Free energy of the three-state Potts model with couplings of both signs on the star (3.12.12) lattice with two types of bond

The infinite star (3.12.12) lattice has sites A to F in each cell (x,y). With a bare letter meaning cell 0, the bonds of type 1 are the translates of A–B, A–C, B–C, D–E, D–F and E–F; those of type 2 are the translates of A–F(0,−1), B–E(−1,0) and C–D. Each site has one of the colours a, b, c, and δᵢⱼ is 1 for equal colours and 0 otherwise. The Boltzmann weight has a factor (1/3)^δᵢⱼ for each bond of type 1 and (5/3)^δᵢⱼ for each bond of type 2. Z sums these weights on a box of N sites with free boundaries. Bound p = lim (ln Z)/N, which is −βf per site.

Bounds are rounded outwards (lower ones down, upper ones up). Gaps and percentages come from the printed numbers.

The best product state found is uniform. By Gibbs–Bogoliubov, p is at least any state's entropy plus its mean log weight, here ln 3 + (1/3) ln(1/3) + (1/6) ln(5/3), so p ≥ 0.8175.

Order the sites by y, then x, then letter, and write the weight as a product of one factor W per site, which depends on that site and on a few earlier ones, its shield. Summing over the last site turns its W into a number R(shield), and so on backwards, so each site multiplies Z by between min R and max R. Moving a positive factor from some sites in one W to their translates in another leaves p unchanged, and can make R more even. Each site is numbered 0, and its shield 1, 2, … is the first k of its list, but always includes those before the semicolon, with which it interacts.
A: F(0,−1); E(−1,0), F(1,−1), F(−1,0), F(2,−1)
B: A, E(−1,0); F(1,−1), F(−1,0), F(2,−1)
C: B, A; F(1,−1), F(−1,0), F(2,−1)
D: C; F(1,−1), F(−1,0), F(2,−1), F(−2,0)
E: D; F(1,−1), F(2,−1), F(−1,0), F(3,−1)
F: E, D; F(−1,0), F(2,−1), F(−2,0)
Shield states are listed up to permuting the colours.

With nothing moved, only the sites that interact with site 0 matter.
A: W = (5/3)^δ₀₁, and R = 5/3 + 2 = 11/3 always.
B: W = (1/3)^δ₀₁ · (5/3)^δ₀₂, so R(aa) = 5/9 + 2 = 23/9, R(ab) = 1/3 + 5/3 + 1 = 3.
C: W = (1/3)^(δ₀₁ + δ₀₂), so R(aa) = 1/9 + 2 = 19/9, R(ab) = 2×1/3 + 1 = 5/3.
D: W = (5/3)^δ₀₁, and R = 5/3 + 2 = 11/3 always.
E: W = (1/3)^δ₀₁, and R = 1/3 + 2 = 7/3 always.
F: W = (1/3)^(δ₀₁ + δ₀₂), so R(aa) = 1/9 + 2 = 19/9, R(ab) = 2×1/3 + 1 = 5/3.
Hence 11/3 × 23/9 × 5/3 × 11/3 × 7/3 × 5/3 ≤ e^(6p) ≤ 11/3 × 3 × 19/9 × 11/3 × 7/3 × 19/9, and 0.900 ≤ p ≤ 1.007.

At k = 1, move factors from 1,2 of C to 0,1 of B and 1,2 of F to 0,1 of E.
A: W = (5/3)^δ₀₁, and R = 5/3 + 2 = 11/3 always.
B: W = (1/3)^δ₀₁ · (5/3)^δ₀₂ · (14/11)^δ₀₁, so R(aa) = 70/99 + 2 = 268/99, R(ab) = 14/33 + 5/3 + 1 = 34/11.
C: W = (1/3)^(δ₀₁ + δ₀₂) · (11/14)^δ₁₂, so R(aa) = 11/126 + 2×11/14 = 209/126, R(ab) = 2×1/3 + 1 = 5/3.
D: W = (5/3)^δ₀₁, and R = 5/3 + 2 = 11/3 always.
E: W = (1/3)^δ₀₁ · (14/11)^δ₀₁, and R = 14/33 + 2 = 80/33 always.
F: W = (1/3)^(δ₀₁ + δ₀₂) · (11/14)^δ₁₂, so R(aa) = 11/126 + 2×11/14 = 209/126, R(ab) = 2×1/3 + 1 = 5/3.
Hence 11/3 × 268/99 × 209/126 × 11/3 × 80/33 × 209/126 ≤ e^(6p) ≤ 11/3 × 34/11 × 5/3 × 11/3 × 80/33 × 5/3, and 0.915 ≤ p ≤ 0.940.

At k = 2, move factors from 1,2 of A to 2,0 of E; 1,2 of B to 0,2 of A; 1,2 of C to 0,1 of B and 1,2 of F to 0,1 of E.
A: W = (5/3)^δ₀₁ · (42/41)^δ₁₂ · (7/8)^δ₀₂, so R(aa) = 245/164 + 2×42/41 = 581/164, R(ab) = 5/3 + 7/8 + 1 = 85/24.
B: W = (1/3)^δ₀₁ · (5/3)^δ₀₂ · (8/7)^δ₁₂ · (19/15)^δ₀₁, so R(aa) = 152/189 + 2×8/7 = 584/189, R(ab) = 19/45 + 5/3 + 1 = 139/45.
C: W = (1/3)^(δ₀₁ + δ₀₂) · (15/19)^δ₁₂, and R = 5/57 + 2×15/19 = 5/3 always.
D: W = (5/3)^δ₀₁, and R = 5/3 + 2 = 11/3 always.
E: W = (1/3)^δ₀₁ · (41/42)^δ₀₂ · (19/15)^δ₀₁, so R(aa) = 0.4122 + 2 = 2.4122, R(ab) = 0.4222 + 0.9762 + 1 = 2.3984.
F: W = (1/3)^(δ₀₁ + δ₀₂) · (15/19)^δ₁₂, and R = 5/57 + 2×15/19 = 5/3 always.
Hence, rounding outwards, 85/24 × 139/45 × 5/3 × 11/3 × 2.3984 × 5/3 ≤ e^(6p) ≤ 581/164 × 584/189 × 5/3 × 11/3 × 2.4122 × 5/3, and 0.9313 ≤ p ≤ 0.9325.

Next, arbitrary moved factors are optimized for each side separately, the lower one by a local search. The upper bound is then the Markov entropy decomposition, which replaces the entropy per site by that of a site given its shield. Gaps are relative to Δ = p − 0.8175, the gain over uniformly random states, which is 0.114 at the midpoint of the best bounds.
k | shield states | p ≥ | p ≤ | gap/Δ | time
1 | 9 | 0.916 | 0.939 | 20% | 0.08 s
2 | 12 | 0.93165 | 0.93183 | 0.16% | 0.08 s
3 | 30 | 0.9317082 | 0.9317120 | 0.0033% | 0.09 s
4 | 84 | 0.93170966 | 0.93171001 | 0.00031% | 0.1 s
5 | 246 | 0.931709774 | 0.931709795 | 1.8×10⁻⁵% | 0.1 s

The Bethe approximation, 0.9476, lies 14% of Δ above the best upper bound. At k = 5, the upper bound is 1.007 with nothing moved, no better with one-site factors, 0.93171976 with pairs, 0.931709796 with triples, no better with four-site factors and 0.931709795 with all.

The local distribution that attains the k = 5 upper bound has, uncertified, ⟨δᵢⱼ⟩ = 0.174 on type 1 and ⟨δᵢⱼ⟩ = 0.455 on type 2, against 0.333 and 0.333 in the product state. With the weight (5/3)^(δᵢⱼ) changed to w^(δᵢⱼ), w = 2500/1503 gives p ≤ 0.931255950 and w = 167/100 gives p ≤ 0.932164134. As p is convex in ln w, with slope (1/2)⟨δᵢⱼ⟩ on type 2, chords to p ≥ 0.931709774 prove 0.45427 ≤ ⟨δᵢⱼ⟩ ≤ 0.45482, averaged over bonds of type 2.